Order of two Bloch levels at X in a simple cubic lattice with space group P4̄3m

A particle in the infinite continuum has H = −∇² + V, with

V = −0.3 C₁ + C₂ − 0.8 C₃
C₁ = cos(x + y) + cos(x − y) + cyclic
C₂ = cos x cos y cos z
C₃ = sin x sin y sin z

Lengths are in units of a/2π and energies of (2πħ/a)²/2m, for a cube of side a. Reciprocal vectors G = (h, j, l) have integer entries, and |G|² = h² + j² + l².

At Bloch vector k = (1/2, 0, 0), sector A is even under (x, y, z) → (x, −z, −y) and (−x, −y, z). Sector B is even under (x, −z, −y), and odd under (−x, −z, y). Bound their lowest levels, E_A and E_B, and Δ = E_B − E_A. “+ cyclic” adds the two images, under x → y → z → x, of all the terms before it in its sum.

Bounds are rounded outwards (lower ones down, upper ones up), and each term in a sum's upper bound is rounded up. Percentages and bounds on Δ come from the printed numbers.

Term by term V ≥ −(0.3×6 + 1×1 + 0.8×1) = −3.6, and subdividing the cell proves V ≥ v = −2.81.

Sector A has symmetrized waves of kinetic energy 0.25, 1.25, 2.25, …, of which seven are needed.

function | kinetic energy t | mean square
f₁ = cos(x/2) | 0.25 | 1/2
f₂ = cos(x/2) cos y + cos(x/2) cos z | 1.25 | 1/2
f₃ = cos(x/2) cos y cos z | 2.25 | 1/8
f₄ = sin(x/2) sin y sin z | 2.25 | 1/8
f₅ = cos(3x/2) cos y + cos(3x/2) cos z | 3.25 | 1/2
f₆ = cos(3x/2) cos y cos z | 4.25 | 1/8
f₇ = sin(3x/2) sin y sin z | 4.25 | 1/8

C₁f₁ = f₂ + 2 f₃ + f₅
C₂f₁ = (1/2) f₃ + (1/2) f₆
C₃f₁ = (1/2) f₄ + (1/2) f₇
Vf₁ = −0.3 f₂ − 0.1 f₃ − 0.4 f₄ − 0.3 f₅ + 0.5 f₆ − 0.4 f₇

So f₁ has energy θ = 0.25, and squared couplings (after normalization) w₂ = 0.3² = 0.09, w₃ = 0.1²/4 = 0.0025, w₄ = 0.4²/4 = 0.04, w₅ = 0.3² = 0.09, w₆ = 0.5²/4 = 0.0625 and w₇ = 0.4²/4 = 0.04. W = V − v is nonnegative with mean 2.81 in f₁, so Cauchy–Schwarz gives W ≥ |Wf₁⟩⟨Wf₁|/⟨f₁, Wf₁⟩ (Aronszajn). This rank-one term lifts the lowest level of −∇² + v from −2.56 to at least E, for any E between that and the next level, −1.56, at which Σ w/(t + v − E) ≤ 2.81²/(E + 2.56) − 2.81. At E = −1.58 the left side is 0.09/0.02 + 0.0425/1.02 + 0.09/2.02 + 0.1025/3.02 ≤ 4.500 + 0.042 + 0.045 + 0.034 = 4.621 and the right is at least 5.247, so E_A ≥ −1.58. V averages −0.05 in f₂, so f₁ + u f₂ has energy (0.25 − 0.6 u + 1.2 u²)/(1 + u²), and u = 0.29 gives E_A ≤ 0.17.

Sector B starts at t = 0.25, 1.25, 2.25, …, of which seven are needed.

function | t | mean square
g₁ = sin(x/2) | 0.25 | 1/2
g₂ = sin(x/2) cos y + sin(x/2) cos z | 1.25 | 1/2
g₃ = cos(x/2) sin y sin z | 2.25 | 1/8
g₄ = sin(x/2) cos y cos z | 2.25 | 1/8
g₅ = sin(3x/2) cos y + sin(3x/2) cos z | 3.25 | 1/2
g₆ = cos(3x/2) sin y sin z | 4.25 | 1/8
g₇ = sin(3x/2) cos y cos z | 4.25 | 1/8

C₁g₁ = −g₂ + 2 g₄ + g₅
C₂g₁ = −(1/2) g₄ + (1/2) g₇
C₃g₁ = (1/2) g₃ − (1/2) g₆
Vg₁ = 0.3 g₂ − 0.4 g₃ − 1.1 g₄ − 0.3 g₅ + 0.4 g₆ + 0.5 g₇

Here θ = 0.25, and w₂ = 0.3² = 0.09, w₃ = 0.4²/4 = 0.04, w₄ = 1.1²/4 = 0.3025, w₅ = 0.3² = 0.09, w₆ = 0.4²/4 = 0.04 and w₇ = 0.5²/4 = 0.0625. Now W has mean 2.81, and E = −1.58 lies between −2.56 and −1.56. The sum is 0.09/0.02 + 0.3425/1.02 + 0.09/2.02 + 0.1025/3.02 ≤ 4.500 + 0.336 + 0.045 + 0.034 = 4.915, against 2.81²/0.98 − 2.81 ≥ 5.247, so E_B ≥ −1.58. V averages 0 in g₄, so g₁ + u g₄ has energy (0.25 − 0.55 u + 0.5625 u²)/(1 + 0.25 u²), and u = 0.51 gives E_B ≤ 0.11.

So far −1.75 ≤ Δ ≤ 1.69, which leaves the order open. Now let P project on a sector's n functions of least kinetic energy, listed above or not. Ritz's upper bound ignores the rest. Schur's lower bound keeps the couplings to them, but lowers V to −2.81 among them. Aronszajn's lowers W = V + 2.81 ≥ 0 to WP(PWP)⁻¹PW, and also bounds the second level, which Temple's inequality needs.

sector | n | Ritz (upper) | Schur | Aronszajn | Temple | (upper − best lower)/splitting | time
A | 1 | 0.25 | −1.62 | −1.58 | no bound | 527% | 5 ms
A | 5 | 0.14 | −0.06 | −0.03 | −0.22 | 49% | 5 ms
A | 11 | 0.1016 | 0.0995 | 0.0996 | 0.0912 | 0.58% | 6 ms
A | 26 | 0.10043 | 0.10029 | 0.10029 | 0.09923 | 0.040% | 7 ms
A | 64 | 0.10032391 | 0.10032370 | 0.10032370 | 0.10031980 | 6.0×10⁻⁵% | 13 ms
B | 1 | 0.25 | −1.63 | −1.58 | no bound | 527% | 4 ms
B | 5 | −0.09 | −0.48 | −0.41 | −0.80 | 92% | 4 ms
B | 11 | −0.228 | −0.257 | −0.254 | −0.361 | 7.5% | 4 ms
B | 26 | −0.24615 | −0.24712 | −0.24708 | −0.25551 | 0.27% | 6 ms
B | 64 | −0.2469246 | −0.2469262 | −0.2469262 | −0.2469568 | 0.00046% | 11 ms

Hence −0.34725011 ≤ Δ ≤ −0.34724830, and B is lower. Among all the levels at this k (uncertified), E_A is band 2 and E_B is band 1.

First-order perturbation theory gives Δ = 0, missing the splitting. Second order gives 0.25 − 0.09/1 − 0.0425/2 − 0.09/3 − 0.1025/4 ≈ 0.083 for A, which is provably too low, by about 5.0% of |Δ|. For B it gives 0.25 − 0.09/1 − 0.3425/2 − 0.09/3 − 0.1025/4 ≈ −0.067, which is provably too high, by about 52% of |Δ|.

Against E_A ≈ 0.100324, at n = 11 the Ritz value, 0.101599, is 0.001275 too high and the Schur bound, 0.099585, is 0.000739 too low. The omitted part of the state has mean kinetic energy 7.7 and mean potential −0.2 (uncertified), where the bound assumes −2.81. Giving every omitted function the least of their kinetic energies, 6.25, makes the Schur bound 0.098619, which multiplies its error by 2.3. Using the floor −3.6 instead makes the Schur bound 0.099140, which multiplies its error by 1.6.